A ground-state bootstrap for a spin-½ chain with XIX, XZ and YY terms

Each site n ∈ ℤ has a spin ½, with Pauli matrices Xₙ, Yₙ, Zₙ, and

H = Σₙ [−XₙXₙ₊₂ − 0.75 XₙZₙ₊₁ + 0.5 YₙYₙ₊₁].

Without a trial state, bound ⟨XₙZₙ₊₁⟩ and the energy per site, e, in every translation-invariant ground state.

Bounds are rounded outwards (lower ones down, upper ones up). Widths and percentages come from the printed bounds.

A ground state is stationary and no local operator A can lower its energy, so ⟨[H, A]⟩ = 0 and ⟨A†[H, A]⟩ ≥ 0. Here

[H, Xₙ] = 2i(−0.75Xₙ₋₁Yₙ − 0.5Yₙ₋₁Zₙ − 0.5ZₙYₙ₊₁),
[H, Yₙ] = 2i(0.75Xₙ₋₁Xₙ − 0.75ZₙZₙ₊₁ − Xₙ₋₂Zₙ − ZₙXₙ₊₂),
[H, Zₙ] = 2i(0.5Yₙ₋₁Xₙ + 0.5XₙYₙ₊₁ + 0.75YₙZₙ₊₁ + Xₙ₋₂Yₙ + YₙXₙ₊₂).

A semidefinite program over locally translation-invariant density matrices on four spins gives only ⟨XₙZₙ₊₁⟩ ≥ −0.708. Each line adds one equation, or the real part of one inequality, rescaled and with its strings translated to the origin. It was picked for its gain and brevity, from up to 12 violated ones tried at that step. Its value at the previous optimum and the program's new bound follow. Any last steps that gained almost nothing are left out.
- A = Y₂ − 2iX₁X₂: ⟨15X₁Z₂ − 8Y₁Y₂ + 4X₁X₃⟩ ≥ 6 (was −10.61), and now ⟨XₙZₙ₊₁⟩ ≥ −0.148.
- A = Y₁ − 2Y₂ + 2iX₁X₂: ⟨27X₁Z₂ − 2Y₁Y₂ − 6Z₁X₂ + 26X₁X₃⟩ ≥ 12 (was 3.02), and now ⟨XₙZₙ₊₁⟩ ≥ −0.120.
- A = Y₂ − iX₁X₂: ⟨6X₁Z₂ − 2Y₁Y₂ + 4X₁X₃⟩ ≥ 3 (was 2.86), and now ⟨XₙZₙ₊₁⟩ ≥ −0.114.

Starting afresh from e ≤ 1.169:
- A = Y₂ − 2iX₁X₂ − 2iZ₁Z₂: ⟨35X₁Z₂ − 10Y₁Y₂ − 12Z₁X₂ + 36X₁X₃ + 16Y₁Y₃ + 6Z₁Z₃ + 8Z₁X₄⟩ ≥ 6 (was −72.75), and now e ≤ 0.529.
- A = 2Y₂ − 2iX₁X₂ + iZ₁Z₂: ⟨19X₁Z₂ − 16Y₁Y₂ + 6Z₁X₂ + 24X₁X₃ − 8Y₁Y₃ − 6Z₁Z₃ − 8Z₁X₄⟩ ≥ 12 (was −26.31), and now e ≤ −0.212.
- A = X₁ + 2Z₂ + 2iZ₁Y₂: ⟨43X₁Z₂ − 36Y₁Y₂ − 8Z₁X₂ + 96X₁X₃ − 8Y₁Y₃ + 24Z₁Z₃ + 32Z₁X₄⟩ ≥ 8 (was −22.04), and now e ≤ −0.271.
The short conditions tried left ⟨XₙZₙ₊₁⟩ ≤ 0.708 almost or wholly unchanged.

The state may be averaged over complex conjugation and over the Pauli strings that commute with H, which settles many equations. With the remaining ones that fit the window (for single strings A within it), and the inequalities of all A on k adjacent spins, the bounds are as follows. Widths are those of e, relative to the estimate |e| ≈ 1.13527 from the trial state below.

spins | k | equations | ⟨XₙZₙ₊₁⟩ | e | width / |e| | time
3 | 1 | 0 | −0.486 to 0.708 | −1.169 to 0.001 | 103% | 0.06 s
4 | 2 | 0 | −0.096 to 0.706 | −1.169 to −0.446 | 64% | 0.09 s
5 | 3 | 8 | 0.149 to 0.573 | −1.140 to −0.599 | 48% | 0.3 s
6 | 4 | 24 | 0.221 to 0.520 | −1.1400 to −0.706 | 38% | 6 s

A matrix-product state of bond dimension 16 has ⟨XₙZₙ₊₁⟩ = 0.2696 and proves e ≤ −1.13527. On six spins:

conditions | ⟨XₙZₙ₊₁⟩
equations only | −0.566 to 0.566
equations, k = 1 | −0.298 to 0.566
equations, k = 2 | 0.055 to 0.566
equations, k = 3 | 0.171 to 0.566
equations, k = 4 | 0.221 to 0.520
e ≤ −1.13527 only | 0.243 to 0.388
equations, k = 4, e ≤ −1.13527 | 0.265 to 0.332

The interval from commutators, of width 0.299, is 2.1 times wider than the one from the trial energy, of width 0.145. On six spins positivity alone gives e ≥ −1.1400, and commutators add nothing to these digits. Without a trial state, the best bounds are 0.221 ≤ ⟨XₙZₙ₊₁⟩ ≤ 0.520 and −1.1400 ≤ e ≤ −0.706. They come from the first table's row for six spins. The programs' certificates are not printed.